Eight spin-½ fermions on Haldane's sphere at 2l = 6 with Gaussian repulsion, total spin 0

N = 8 spin-½ fermions share the 7 orbitals of one Landau level on a sphere, a finite shell with l = 3. That is one flux quantum below the value 2l = N − 1 of the ferromagnetic ν = 1 state. With n_m the number of pairs of angular momentum 2l − m (spin triplets for odd m, singlets otherwise), and Haldane's pseudopotentials V_m as coefficients,
H = 0.406 n₀ + 0.169 n₁ + 0.073 n₂ + 0.033 n₃ + 0.017 n₄ + 0.01 n₅ + 0.007 n₆.
These are the rounded values for exp(−r²/2) in the n = 0 Landau level, with r the chord in magnetic lengths ℓ and radius √3. There is no neutralizing background. Bound the lowest energy E with total spin S = 0.

Bounds are rounded outwards (lower ones down, upper ones up), and the certificate's constant down. Gaps come from the printed numbers.

The 7 numbers n_m ≥ 0 sum to 28, of which S(S + 1)/2 + 3N(N − 2)/8 = 18 are triplets. Spread evenly over the pair states they give 3.9696, the mean energy of all 490 states with S = S_z = 0. The best S = 0 vector in 119 occupation states (20 ms) gives E ≤ 3.1700. Gaps to the upper bound are given as shares of the 0.7996 gained below that mean.

Minimizing ⟨H⟩ over mean n_m, under conditions that every state obeys, bounds E from below. The rank-k density multipole has the square G_k = 8 + 2 Σ R_k(m) n_m ≥ 0, where the 6j symbol in R_k(m) = 7(−1)^m{3 3 6−m; 3 3 k} makes it a polynomial in x = (6 − m)(7 − m)/24 − 1: R₁ = x, R₂ = (24 x² + x − 8)/15. The spin density gives G′_k = 24 + 2 (Σ_triplet − 3 Σ_singlet) R_k n_m ≥ 0. The six holes form h_m = n_m − (1/7) w_m ≥ 0 pairs in a channel of w_m states, so n₀ ≥ 13/7, n₁ ≥ 33/7, n₂ ≥ 9/7 and so on.
With G₁ alone, the minimum 2.5328 has n₁ = 80/9, n₂ = 10 and n₃ = 82/9, where R₁ ≈ 0.250, −0.167, −0.500 and G₁ = 0.
With G₁ and G₂ alone, the minimum 2.9596 has n₁ = 195/14, n₂ = 7.5, n₅ = 57/14 and n₆ = 2.5, where R₂ ≈ −0.417, −0.500, 0.750, 1.000 and G₁ = G₂ = 0.
With G₁, …, G₃ alone, the minimum 3.0808 has n₀ = 8/11, n₁ = 44/3, n₂ = 54/77, n₃ = 10/3 and n₄ = 60/7, where R₃ ≈ 0.167, −0.500, 0.167, 0.500, 0.167 and G₁ = G₂ = G₃ = 0.
With G₁, …, G₄ alone, the minimum 3.0896 has n₀ = 86/77, n₁ = 13, n₂ = 27/11, n₃ = 5, n₄ = 5 and n₆ = 10/7, where R₄ ≈ 0.045, −0.258, 0.490, −0.167, −0.500, 1.000 and G₁ = G₂ = G₃ = G₄ = 0.
Each row gives the bound, and the multipole that its minimum violates most (relative to its constant term), both from unrounded n_m.
conditions | E ≥ | gap | worst multipole | time
G_k, k ≤ 1 | 2.5328 | 80% | G₂ = −12 | <1 ms
G_k, k ≤ 2 | 2.9596 | 26% | G₃ = −13 | <1 ms
G_k, k ≤ 3 | 3.0808 | 11% | G₄ = −8.5 | <1 ms
G_k, k ≤ 4 | 3.0896 | 10% | G′₂ = −2.0 | <1 ms
all G_k, G′_k | 3.0898 | 10% | all ≥ 0 | 1 ms
+ holes | 3.1178 | 6.5% | all ≥ 0 | 2 ms
Onsager's choice, subtracting the potential's own multipole expansion, gives 3.0811 (gap 11%).

A rounded certificate for the full linear program subtracts
0.10193 G₁ + 0.03326 G₂ + 0.00145 G′₄ + 0.0813 h₀ + 0.00853 h₆ + 0.00201 (triplets − 18)
from H, leaving the constant −0.927936 and pair energies ≥ 0.144480. So E ≥ 28·0.144480 − 0.927936 ≥ 3.1175. The best trial state's excess of 0.0525 over that sits, by unrounded values, in G₂ (58%), G′₄ (29%) and h₆ (10%), with the other 3% in smaller terms. The unrounded certificate, which isn't printed, proves the stronger 3.1178.

For cubic O, O†O + OO† has no three-body part, so it constrains the n_m too. Its positivity for O = a†a†a† (T1: 13 blocks up to 2×2, 20 ms) gives 3.1531 (gap 2.1%). Adding O = a†a†a (T2: 19 blocks up to 7×7, 50 ms) gives 3.1639 (gap 0.76%). In all, 3.1639 ≤ E ≤ 3.1700, with the lower bound from the run with T2, whose own certificate isn't printed.

The mean n_m at each optimum, and the structure factor from all the unrounded n_m (uncertified):
m | x | spread evenly | linear program | + T1, T2 | best trial
0 | 0.75 | 4.64 | 1.86 | 1.86 | 1.87
1 | 0.25 | 9.43 | 9.81 | 11.00 | 11.04
2 | −0.17 | 3.21 | 7.00 | 4.11 | 4.00
3 | −0.50 | 6.00 | 4.13 | 5.20 | 5.21
4 | −0.75 | 1.79 | 1.00 | 3.29 | 3.36
5 | −0.92 | 2.57 | 4.05 | 1.80 | 1.75
6 | −1.00 | 0.36 | 0.14 | 0.74 | 0.77
G_k/8 for k = 1, …, 6, linear program: 0, 0, 0.16, 1.15, 1.09, 0.27.
+ T1, T2: 0.00, 0.10, 0.25, 0.45, 0.70, 1.00.
Best trial: 0.00, 0.11, 0.25, 0.43, 0.69, 1.02.

The same conditions, spin by spin:
S | E ≥ | E ≤
0 | 3.1639 | 3.1700
1 | 3.1577 | 3.1839
2 | 3.1529 | 3.2158
3 | 3.1819 | 3.2839
The ground state must have S = 0, 1 or 2. A Zeeman term −B S_z forces S = 3 when B > 0.1310, and can't when 0 ≤ B < 0.0039.